OH⁸⁺ at a bond length of 2.5, lowest π state: finding a lower bound with a short, complete proof

An electron moves around two fixed nuclei on the z axis: A, of charge 8, at z = −1.25, and B, of charge 1, at z = 1.25. Its distances are a from A and b from B. E is the lowest level with angular momentum 1 about the z axis. In atomic units, without the constant Coulomb energy between A and B,
  H = −∇²/2 + V, with V = −8/a − 1/b.
A large variational calculation gives E ≈ −8.39445 (computed), and the continuum for this symmetry starts at 0. The task is to prove a lower bound without a basis set, and to find an upper bound.

Use the prolate spheroidal coordinates λ = 2(a + b)/5 and μ = 2(a − b)/5, and let p = λ² − μ², so that λ ≥ 1, −1 ≤ μ ≤ 1 and V = 28μ/(5p) − 36λ/(5p). The lowest state is unique and has no nodes beyond those that its symmetry forces, so it is χ times a function of λ and μ, where χ = x + iy. As ∇²χ = 0, ∇²(χf) = χΔf, where Δf = ∇²f + 2∇χ·∇f/χ. Then
  |∇λ|² = 16(λ² − 1)/(25p), |∇μ|² = 16(1 − μ²)/(25p), ∇λ·∇μ = 0, Δλ = 64λ/(25p), Δμ = −64μ/(25p).

The local energy of φ = χ exp(−S) is
  W = Hφ/φ = V + ΔS/2 − |∇S|²/2.
For any state ψ of this form, integration by parts gives ⟨ψ|H − W|ψ⟩ = ∫|∇ψ − ψ∇φ/φ|²/2 ≥ 0, so E ≥ inf W (Barta's inequality). Here S must be finite inside the region. It may have cusps, but no kink across a surface, which would add a delta function to W. To be checked by hand, the proof must be short, so allow at most 15 terms in the numerator of W minus a constant, as one fraction in λ and μ. Limits are for ε → 0⁺. Proved bounds are rounded outwards, the window comes from the printed bounds, and its percentage is rounded up.

A beam search adds simple terms to S one at a time, within that limit, with constants sized from the variational calculation. At each step it keeps up to three forms of S, judged by their gap to the computed E and the length of the numerator, and in all it tries about 50. The steps below retrace the winning form, and show in hindsight that all but the last fall short of the final bound. Each new term is compared with others that are picked afterwards, from those that do clearly worse, or from the best few of those that are too long for the search.

Start with S = αλ + βμ, for which
  W = −8α²(λ² − 1)/(25p) − 8β²(1 − μ²)/(25p) + 4(8α − 45)λ/(25p) + 4(35 − 8β)μ/(25p).
A search over simple configurations finds a few that bound inf W from above.
  At λ = 1.2, μ = 1 (on the axis, 0.25 from B), W is W₁ = −8α²/25 + 192α/55 − 32β/11 − 76/11.
  At λ = 1.2, μ = −1 (on the axis, 0.25 from A), W is W₂ = −8α²/25 + 192α/55 + 32β/11 − 356/11.
So inf W ≤ W₁/2 + W₂/2 = −8α²/25 + 192α/55 − 216/11 = −1224/121 − 8(11α − 60)²/3025. Whatever the coefficients, that is at most −10.1.

Some candidates for a term γf, with all the coefficients optimized (computed):
  f | terms in the numerator | best γ | inf W
  ln(2 − μ) | 11 | 1.8 | −8.42
  ln(1.5 + μ) | 11 | 0.92 | −8.67
  μ² | 7 | −0.31 | −8.47
  1/λ² | 10 | no gain (meaning under about 1% of what is left to gain)
  ln(2 + λ² − μ²) | 22 | 0.85 | −8.66
  μ²/λ | 13 | −0.41 | −8.55
Another candidate within the limit, ln(1 + μ²), does better at this step. But the winning form has f = ln(2 − μ), for which Δf = (64μ/(2 − μ) − 16(1 − μ²)/(2 − μ)²)/(25p), so that S = αλ + βμ + γ ln(2 − μ) and
  W = −8α²(λ² − 1)/(25p) + 4(8α − 45)λ/(25p) + 4(35 − 8β)μ/(25p) + 32γμ/(25p(2 − μ)) − 8γ(1 − μ²)/(25p(2 − μ)²) − 8(1 − μ²)(β − γ/(2 − μ))²/(25p).

Some candidates for a term δf, with all the coefficients optimized (computed):
  f | terms in the numerator | best δ | inf W
  μ³ | 15 | −0.025 | −8.4069
  μ⁵ | 19 | −0.0089 | −8.4108
  1/(1.5 + μ) | 23 | 0.014 | −8.4129
The winning form has f = μ³, for which Δf = 96(μ − 3μ³)/(25p), so that S = αλ + βμ + γ ln(2 − μ) + δμ³.
The optimum has α ≈ 5.03, β ≈ 5.67, γ ≈ 1.82 and δ ≈ −0.0253. To leave room to round the coefficients, aim for E ≥ −8.408. No short proof of that is found, nor of E ≥ −8.41, so settle for E ≥ −8.414.

Round the coefficients to fractions one at a time, optimizing the rest again. Repeat with larger denominators, and keep the shortest proof found. With S = 5.025λ + 5.725μ + 2 ln(2 − μ) − 0.025μ³,
  p(V + 8.414) = 8.414λ² − 7.2λ + 5.6μ − 8.414μ²
  pΔS/2 = 6.432λ − 7.376μ + 0.144μ³ + 2.56μ/(2 − μ) − 0.64/(2 − μ)² + 0.64μ²/(2 − μ)²
  p|∇S|²/2 = 8.0802(λ² − 1) + 0.32(1 − μ²)(5.725 − 0.075μ² − 2/(2 − μ))²
The variables separate, as p(W + 8.414) = F + G with
  F = 8.0802 − 0.768λ + 0.3338λ²
  G = −1.776μ − 8.414μ² + 0.144μ³ + 2.56μ/(2 − μ) − 0.64/(2 − μ)² + 0.64μ²/(2 − μ)² − 0.32(1 − μ²)(5.725 − 0.075μ² − 2/(2 − μ))²
Numerically, F is lowest near λ = 1.15, at 7.6385, and G near μ = −0.82, at −7.6360. As p > 0, it is enough to prove F ≥ 7.637 and G ≥ −7.637.
Clearing the denominators of F,
  N = 5000(F − 7.637) = 2216 − 3840λ + 1669λ²
Put λ = 1 + w, with w ≥ 0. Then
  N = 45 − 502w + 1669w²
Rounding each coefficient down gives N ≥ 5Q, where
  Q = 9 − 102w + 320w²
    Its terms come closest to cancelling near w = 0.17, so try simple squares, including some that are small there, and choose among them by linear programming:
    = 17(1 − 6w)²/2 + 1/2 + 14w²
Clearing the denominators of G,
  M = 5000(2 − μ)²(7.637 + G) = 6656 + 10464μ − 9196μ² − 15860μ³ + 4293μ⁴ + 5772μ⁵ − 1347μ⁶ − 36μ⁷ + 9μ⁸
Put μ = 2v − 1, with 0 ≤ v ≤ 1. Then
  M = 75 + 1444v − 51100v² + 398912v³ − 686112v⁴ + 403008v⁵ − 53952v⁶ − 13824v⁷ + 2304v⁸
    = 500v⁴(1 − 10v + 9v²)² + 18(1 + 40v)(2 − 21v + 19v²)² + v⁵(1 − v²)(13702 + 6301v) + (1 − v)³(3 + 85v + 320v² + 41744v³ + 5807v⁴ + 31895v⁵) + 755v⁶
In the final forms, every term is a product of squares and of factors that are nonnegative in the allowed ranges, so W ≥ −8.414 everywhere, and E ≥ −8.414.

For an upper bound, try ψ = χP exp(−S), with S = αλ and P a polynomial. With the parameters optimized (computed), a constant polynomial gives −4.2068. Add up to three more terms, one at a time, for as long as each closes at least 5% of the gap to the computed E and leaves the working short.
For the first of them, 10 candidates are tried. The best, and a few of those that do clearly worse, would give:
  λ²μ²: −4.4129
  μ: −5.8657
  μ⁴: −4.4132
Keep μ.
The other nine are tried for the next term, and are listed in the same way:
  λμ²: −7.1157
  λ²: −5.8657
  μ²: −7.1543
Keep μ².
The other eight are tried for the next term, and are listed in the same way:
  λ²μ²: −7.1543
  μ⁴: −7.2132
  μ³: −7.9259
  λμ²: −7.1543
  λ²: −7.1543
Keep μ³.

Take S = 5λ and P = 1 + 7μ − 73μ² + 85μ³. By the variational principle E ≤ ⟨WP² + |∇P|²/2⟩/⟨P²⟩, where ⟨X⟩ is the mean of X with weight |χ|² exp(−2S). Here
  W = V + ΔS/2 − |∇S|²/2 = 4(10 − λ + 7μ − 10λ²)/(5p)
  P² = 1 + 14μ − 97μ² − 852μ³ + 6519μ⁴ − 12410μ⁵ + 7225μ⁶
  |∇P|²/2 = 8(49 − 2044μ + 24837μ² − 72416μ³ + 40139μ⁴ + 74460μ⁵ − 65025μ⁶)/(25p)
The volume element times |χ|² is proportional to (1 − μ²)(λ² − 1)(λ² − μ²), with μ from −1 to 1 and λ from 1 to ∞. Every integrand is then a polynomial times exp(−kλ), and the integrals Aₙ of λⁿ exp(−kλ) obey Aₙ = A₀ + nAₙ₋₁/k.
With the exact means, ⟨P²⟩ ≈ 616.142 and ⟨WP² + |∇P|²/2⟩ ≈ −4880.38, which proves E ≤ −7.9208.

Together, −8.414 ≤ E ≤ −7.9208, a window of 0.4932. The continuum for this symmetry starts at 0, so the state is bound, and the window is at most 6.3% of its binding energy.